How much charge puts CH⁶⁺'s 2pπ level at −4.5?

An electron in ℝ³ has H = −½Δ − λ(6/r_A + 1/r_B) in atomic units, with A and B fixed 1 apart. 2pπ is the lowest level with axial angular momentum 1. We enclose the coupling λ at which its energy is −4.5.

Bounds are rounded outwards (lower ones down, upper ones up), and the denominator ⟨P·WP⟩ is rounded down. Gaps come from the printed bounds.

Put ξ = r_A+r_B, η = r_B−r_A and ψ = (x+iy)e^(−1.5ξ)P(ξ,η), with AB along z. Times 2r_Ar_B, the equation becomes LP = λWP, with W = 7ξ + 5η ≥ 2 and
LP = −(ξ²−1)(P_ξξ − 3P_ξ) − 4ξ(P_ξ − 1.5P) − (1−η²)(P_ηη − 2.25P) + 4ηP_η.
L is symmetric for the weight [(ξ²−1)(1−η²)]e^(−3ξ), under which ξ and η are independent, with ⟨ξ⟩ = 7/4, ⟨ξ²⟩ = 10/3, ⟨η²⟩ = 1/5, ⟨η⁴⟩ = 3/35, ⟨η⁶⟩ = 1/21, ⟨η⁸⟩ = 1/33 and ⟨η¹⁰⟩ = 3/143.

λ is the lowest eigenvalue of this problem, and Temple's bound needs a floor ρ under the second. The values of 1/λ are the eigenvalues of the attraction relative to −½Δ + 4.5. For one charge Z they are (1/3)Z times 1/2 (once), 1/3, 1/4, …, from hydrogen's levels at m = 1. By Weyl's inequality, the sum's second is at most A's second plus B's first. So 1/λ₂ ≤ (2)(1/3) + (1/3)(1/2), and ρ = 6/5 will do. Adding the two top ones already gives λ ≥ 6/7.

L acts as
L(1) = 2.25 + 6ξ − 2.25η²,
L(η) = 6.25η + 6ξη − 2.25η³,
L(η²) = −2 + 12.25η² + 6ξη² − 2.25η⁴,
L(η³) = −6η + 20.25η³ + 6ξη³ − 2.25η⁵,
so P = 6 + 7η + 5η² + 2η³ has LP = 3.5 + 36ξ + 31.75η + 42ξη + 47.75η² + 30ξη² + 24.75η³ + 12ξη³ − 11.25η⁴ − 4.5η⁵ and WP = 42ξ + 30η + 49ξη + 35η² + 35ξη² + 25η³ + 14ξη³ + 10η⁴.
Then ⟨P·LP⟩/⟨P·WP⟩ ≈ 815.7273/895.0809, the mean, is between 0.91134 and 0.91135, so λ ≤ 0.91135. The residual f = LP − 0.91WP is
3.5 − 2.22ξ + 4.45η − 2.59ξη + 15.9η² − 1.85ξη² + 2η³ − 0.74ξη³ − 20.35η⁴ − 4.5η⁵.
Averaged over η, f² is about 29.352 − 30.854ξ + 8.5608ξ², and its exact coefficients give ⟨f²⟩ ≤ 3.90. The variance is at most ⟨f²/W⟩/⟨P·WP⟩, and W ≥ 2 puts that under 3.90/(2×895.0809) ≤ 0.00218. Temple's bound, mean − variance/(ρ − mean), is λ ≥ 0.91134 − 0.00218/(6/5 − 0.91135) ≥ 0.9037.

Goerisch's device recovers what W ≥ 2 wastes: for any polynomial w, ⟨f²/W⟩ ≤ 2⟨fw⟩ − ⟨Ww²⟩ + ⟨(f−Ww)²⟩/2. From 1.95 at w = 0, the best w of degrees (0,1) in ξ and η gives 1.83 (λ ≥ 0.90425), (1,2) gives 0.921 (λ ≥ 0.90777), (1,4) gives 0.424 (λ ≥ 0.90969), (2,6) gives 0.318 (λ ≥ 0.91010) and (4,8) gives 0.298 (λ ≥ 0.91018).

At w = 0, dropping any term but the 6 from 6 + 7η + 5η² + 2η³ leaves only λ ≤ 0.988 without 7η, [0.542, 0.929] without 5η² and [0.861, 0.914] without 2η³.

Lehmann's method maximizes Temple's bound over all P of given degrees in ξ and η, still with ρ = 6/5. The small w has the same degrees as P, and the large w, which the gap refers to, one more in ξ and two more in η. Each row raises whichever degree turns out to help more.
degrees | λ ≥ (small w) | λ ≥ (large w) | λ ≤ | gap/λ | time
(0,0) | none | 0.767 | 1.005 | 26% | 2 ms
(0,1) | 0.788 | 0.888 | 0.926 | 4.2% | 4 ms
(0,2) | 0.8904 | 0.9062 | 0.9124 | 0.68% | 7 ms
(0,3) | 0.9052 | 0.9098 | 0.9113 | 0.16% | 10 ms
(1,3) | 0.90958 | 0.91048 | 0.91094 | 0.051% | 30 ms
(1,4) | 0.910547 | 0.910793 | 0.910885 | 0.010% | 50 ms
(2,4) | 0.910787 | 0.910849 | 0.910875 | 0.0029% | 0.1 s
(2,5) | 0.9108395 | 0.9108637 | 0.9108733 | 0.0011% | 0.1 s
(3,5) | 0.9108665 | 0.9108708 | 0.9108726 | 0.00020% | 0.3 s

By scaling, charges 6 and 1 at the distance λ have the energy (−4.5)/λ². By the virial theorem, distance times energy falls as they part, so CH⁶⁺ at 1 has 2pπ below (−4.5)/0.910873 ≤ −4.940.